A moment bootstrap for the extended Hubbard model on the Lieb lattice at n = 7/9

Spin-½ electrons move on an infinite two-dimensional lattice with sites A, B and C in each cell. Each cell's bonds, with the far end's cell offset in brackets, are A–B, A–C, B–A(1,0), C–A(0,1). Coordination numbers are 4 for A, and 2 for B and C.

  H = Σ_bonds [−t T_ij + V n_i n_j] + Σ_sites U d_i,

with T_ij = Σ_σ (c†_iσ c_jσ + h.c.), n_i = n_i↑ + n_i↓ and d_i = n_i↑ n_i↓. Here t = 1, V = 1.5 and U = 8. There are n = 7/9 electrons per site, or 7/3 per cell, and e is the ground-state energy per site. Which families of operators raise the lower bound on e most?

Bounds on e are rounded outwards (lower ones down, upper ones up). Gaps and percentages come from the rounded bounds.

For any operators O_a, the matrix ⟨O_a† O_b⟩ is positive semidefinite. The expectation values (moments) of a ground state averaged over the symmetries of H obey this. So the least energy of all symmetric moments that do, and that have the given density, is a lower bound, which a sum of squares certifies. Sites are named by position, so B10 is site B of cell (1,0). The equations of motion
  [c↑(A11), H] = −[c↑(B01) + c↑(C10) + c↑(B11) + c↑(C11)] + 8 n↓(A11) c↑(A11) + 1.5 [n(B01) + n(C10) + n(B11) + n(C11)] c↑(A11),
  [c↑(B00), H] = −[c↑(A00) + c↑(A10)] + 8 n↓(B00) c↑(B00) + 1.5 [n(A00) + n(A10)] c↑(B00)
suggest which O to try.

Positive density matrices on single bonds, kept throughout, give e ≥ −0.5564. At that optimum the amplitudes g = ⟨c†_i↑ c_j↑⟩ around site A have Σg² = 4 × 0.3531² ≈ 0.499, above Pauli's limit ⟨n↑⟩(1 − ⟨n↑⟩) = 0.345 × 0.655 ≈ 0.226. Operators are taken from windows: those of radius 0 to 5, counted in bonds, around the site B00 hold 1, 3, 9, 15, 31 and 41 sites. Taking as O every c_i and c†_i in the largest window gives −0.2350. That optimum has Σg² = 4 × 0.210² ≈ 0.176. The site is empty, spin up, spin down or doubly occupied with probabilities 0.534, 0.219, 0.219 and 0.028, for which Cauchy–Schwarz allows 0.219(√0.534 + √0.028)² ≈ 0.177. Adding b_iσ = (2n_i,−σ − 1)c_iσ gives −0.0734. With windows of radius 0, 1, 2, 3 and 5 this bound is −0.5564, −0.4934, −0.0930, −0.0776 and −0.0734.

Upper bounds come from trial states. Uncorrelated sites, filled at random so as to minimize just the on-site terms, have energy 98/81. A Hartree–Fock state in a tripled cell (local spins up to 0.46, a net spin of 0.06 per site, densities that differ by up to 0.47 on equivalent sites) gives e ≤ 0.2577. Separate strips holding 11/12 of the bonds, in matrix-product states of bond dimension 120, give e ≤ 0.2264. A gap is the distance from a lower bound to 0.2264, relative to the energy 98/81 − 0.2264 ≈ 0.9835 gained over the uncorrelated sites.

Each round now tries every remaining family and keeps the best. One-site operators fill the window of radius 3, and the others that of radius 2, which has 8 bonds. Here a pair i, j is a bond; a triple i, j, k is any three connected sites; l is two bonds from i; ñ_i = n_i − 1; S is the spin. Adjoints and all spin components are included. The 4-site ρ is the density matrix of the sites B01 C10 A11 B11. A ground state also has ⟨[H, O]⟩ = 0, which is tried for number-conserving O of low degree whose equation needs no new moments. Trials above a size limit were skipped. Each entry is the rise of the rounded lower bound, in percent of the distance 0.2998 from −0.0734 to the upper bound, and 0 stands for anything under 0.05.
family | new moments at first | round 1 | round 2 | round 3 | round 4 | round 5
{n_i, n_i², S_i, c†_i c_j} | 154 | 4.1 | 3.4 | 1.6 | 0 | 0
{c_i c_i, c_i c_j} | 51 | 0 | 0.4 | 0.1 | 0 | 0
ñ_i c_j | 173 | 11.9 | 4.7 | 10.3 | kept | kept
S_i c_j | 194 | 23.1 | 8.6 | kept | kept | kept
c†_i c_j c_j | 173 | 0.8 | 2.2 | 2.2 | 2.0 | not tried
S_i S_j | 24 | 0 | 0 | 0 | 0 | 0
S_i b_j | 194 | 7.3 | 2.2 | 5.7 | 3.4 | not tried
c†_i c_j c_k | 1237 | 1.8 | not tried | not tried | not tried | not tried
S_i c_l | 352 | 15.3 | 4.2 | 5.4 | 4.1 | kept
4-site ρ | 464 | 24.5 | kept | kept | kept | kept
⟨[H, O]⟩ = 0 | 0 | no equations | no equations | no equations | 0.1 | 0.1
Once S_i c_j is in, the gain from ñ_i c_j grows from 4.7% to 10.3%. Once S_i c_j is in, the gain from S_i b_j grows from 2.2% to 5.7%. Most of what S_i c_l offered in round 1 is also supplied by 4-site ρ.

In the ladder each row adds to those above it. The last columns are some uncertified means at one optimum. Sums and limits use their unrounded values.
added | moments | largest matrix | seconds for this solve alone | lower bound | gap | d_i on A | d_i on B and C | T_ij | n_i n_j | S_i·S_j | Σg² | its Cauchy–Schwarz limit
bonds only | 14 | 4 | <0.1 | −0.5564 | 80% | 0.096 | 0.072 | 1.412 | 0.345 | −0.258 | 0.499 | 0.223
c_i | 58 | 41 | <0.1 | −0.2350 | 47% | 0.028 | 0.011 | 0.839 | 0.374 | −0.281 | 0.176 | 0.177
b_i | 164 | 82 | 0.4 | −0.0734 | 30% | 0.026 | 0.038 | 0.749 | 0.326 | −0.178 | 0.140 | 0.168
4-site ρ | 628 | 82 | 2 | 0.0002 | 23% | 0.021 | 0.038 | 0.725 | 0.355 | −0.098 | 0.131 | 0.168
S_i c_j | 806 | 98 | 2 | 0.0259 | 20% | 0.020 | 0.045 | 0.709 | 0.339 | −0.100 | 0.126 | 0.165
ñ_i c_j | 999 | 114 | 3 | 0.0569 | 17% | 0.015 | 0.039 | 0.670 | 0.351 | −0.103 | 0.112 | 0.160
S_i c_l | 1478 | 140 | 5 | 0.0692 | 16% | 0.015 | 0.039 | 0.656 | 0.350 | −0.094 | 0.108 | 0.159
⟨[H, O]⟩ = 0 | 1478 | 140 | 6 | 0.0696 | 16% | 0.015 | 0.040 | 0.654 | 0.345 | −0.093 | 0.107 | 0.159
A spin with four neighbours has Σ_j S_i·S_j ≥ −1.5. In the row 'b_i', site A holds a spin with probability 0.395, which allows −0.593, yet the sum is −0.710. The later rows respect this to 0.01 at that site.

From the bound 0.0696 after round 5, leaving out c_i costs 0.0792; b_i costs 0.0765; S_i c_j costs 0.0407; ñ_i c_j costs 0.0274; 4-site ρ costs 0.0168; S_i c_l costs 0.0124; ⟨[H, O]⟩ = 0 costs 0.0004.

The gap 0.1568 of the best bound splits among the terms of H by the difference of their uncertified means:
term | coefficient per site | mean in the bound | in the best trial state | part of the gap
d_i on A | 8/3 | 0.0146 | 0.0118 | −0.0075
d_i on B and C | 16/3 | 0.0397 | 0.0406 | 0.0048
T_ij | −4/3 | 0.6541 | 0.5292 | 0.1665
n_i n_j | 2 | 0.3455 | 0.3420 | −0.0070

Result: 0.0696 ≤ e ≤ 0.2264, a gap of 16%. The best mean-field energy found, 0.2577, is too high by 0.0313 to 0.1881.